Two bosons and an impurity in a one-dimensional trap

Two identical bosons A of mass 4 and an atom B of mass 1 move on a continuous line, each in a harmonic trap with ħ = ω = 1. Pairs repel by gδ(x − x′), with g(AA) = 0 and g(AB) = 2. E is the third level of even parity of the internal motion, without the centre of mass's ½.

Bounds are rounded outwards (lower ones down, upper ones up). Gaps come from the printed numbers.

In mass-scaled coordinates this is a plane oscillator, where a pair of reduced mass μ makes a δ line of strength γ = g√μ: 2√(4/5) = 1.7889 for AB. Each ordering fills a wedge of angle φ, with cos²φ = 2 × (4/5)/4² = 1/10 (71.57°) for AAB and cos²φ = (4/5) × (4/5)/1² = 16/25 (36.87°) for ABA. Free levels are 1, 3, 3, 5, 5, 5, 7, 7, …, and hard cores on all three pairs give 1 + 180°/36.87° in ABA, so 3 ≤ E ≤ 5.883.

In the free states with (2, 0) and (0, 2) quanta along and across AA, √π V = 2 × 1.7889 × [[83/200, 27/200], [27/200, 163/200]] ≈ [[1.485, 0.483], [0.483, 2.916]], with eigenvalues 1.337 and 3.064, so first order estimates 3 + 3.064/√π = 4.729.

Weinstein weakens each line by letting it act on only n Hermite modes. With G their free resolvent, each negative eigenvalue of 1/γ + G(ε) is a level lifted above ε. Take ε = 3.71 and the mode exp(−x²/2), which leaves 3.21 for the motion across. On one line G = Γ(−1.355)/2Γ(−0.855) = −0.1922. Between lines √π G = Σⱼ C(2j, j) 4⁻ʲ cos²ʲφ/(2j + 1 − ε):
AB and the other AB: −1/2.71 − (8/25)/0.71 + (96/625)/1.29 + (256/3125)/3.29 + 0.0459/5.29 + …, so the whole series gives G = −0.3724.
On the normalized sum of the AB modes, 1/γ + G = 0.5590 − 0.1922 − 0.3724 ≈ −0.0056. Of three free levels under 3.71, two can stay, so E ≥ 3.71. At 3.76, 0.056 lifts zero of three, too few.

Rayleigh–Ritz with polynomials in each wedge's polar coordinates gives upper bounds. Gaps are relative to the shift from 3, about 0.968.
n | trial functions | lower | upper | gap | time
1 | hard cores | 3.71 | 5.89 | 225% | 50 ms
2 | 15 | 3.941 | 4.030 | 9.2% | 60 ms
4 | 45 | 3.9673 | 3.9684 | 0.11% | 80 ms
8 | 91 | 3.96812 | 3.96831 | 0.020% | 0.11 s
16 | 191 | 3.968255 | 3.968303 | 0.0050% | 0.23 s
32 | 305 | 3.968287 | 3.968303 | 0.0017% | 0.55 s
So 3.968287 ≤ E ≤ 3.968303.

The same methods enclose the other low levels of this symmetry.
level | free | bounds (lower at n = 8) | all cores hard
lowest | 1 | [1.89282, 1.89308] | 1 + 180°/71.57° ≈ 3.515 in AAB
second | 3 | [3.71908, 3.71950] | 3 + 180°/71.57° ≈ 5.515 in AAB
fourth | 5 | [5.100663, 5.100664] | 1 + 360°/71.57° ≈ 6.030 in AAB
fifth | 5 | [5.61822, 5.61881] | 5 + 180°/71.57° ≈ 7.515 in AAB
sixth | 5 | [5.92265, 5.92306] | 3 + 180°/36.87° ≈ 7.882 in ABA

Scaling all couplings:
g(AB) | lower at n = 16 | upper
0.2 | 3.1619381 | 3.1619391
1 | 3.627527 | 3.627562
4 | 4.348700 | 4.348712
20 | 4.7161510 | 4.7161519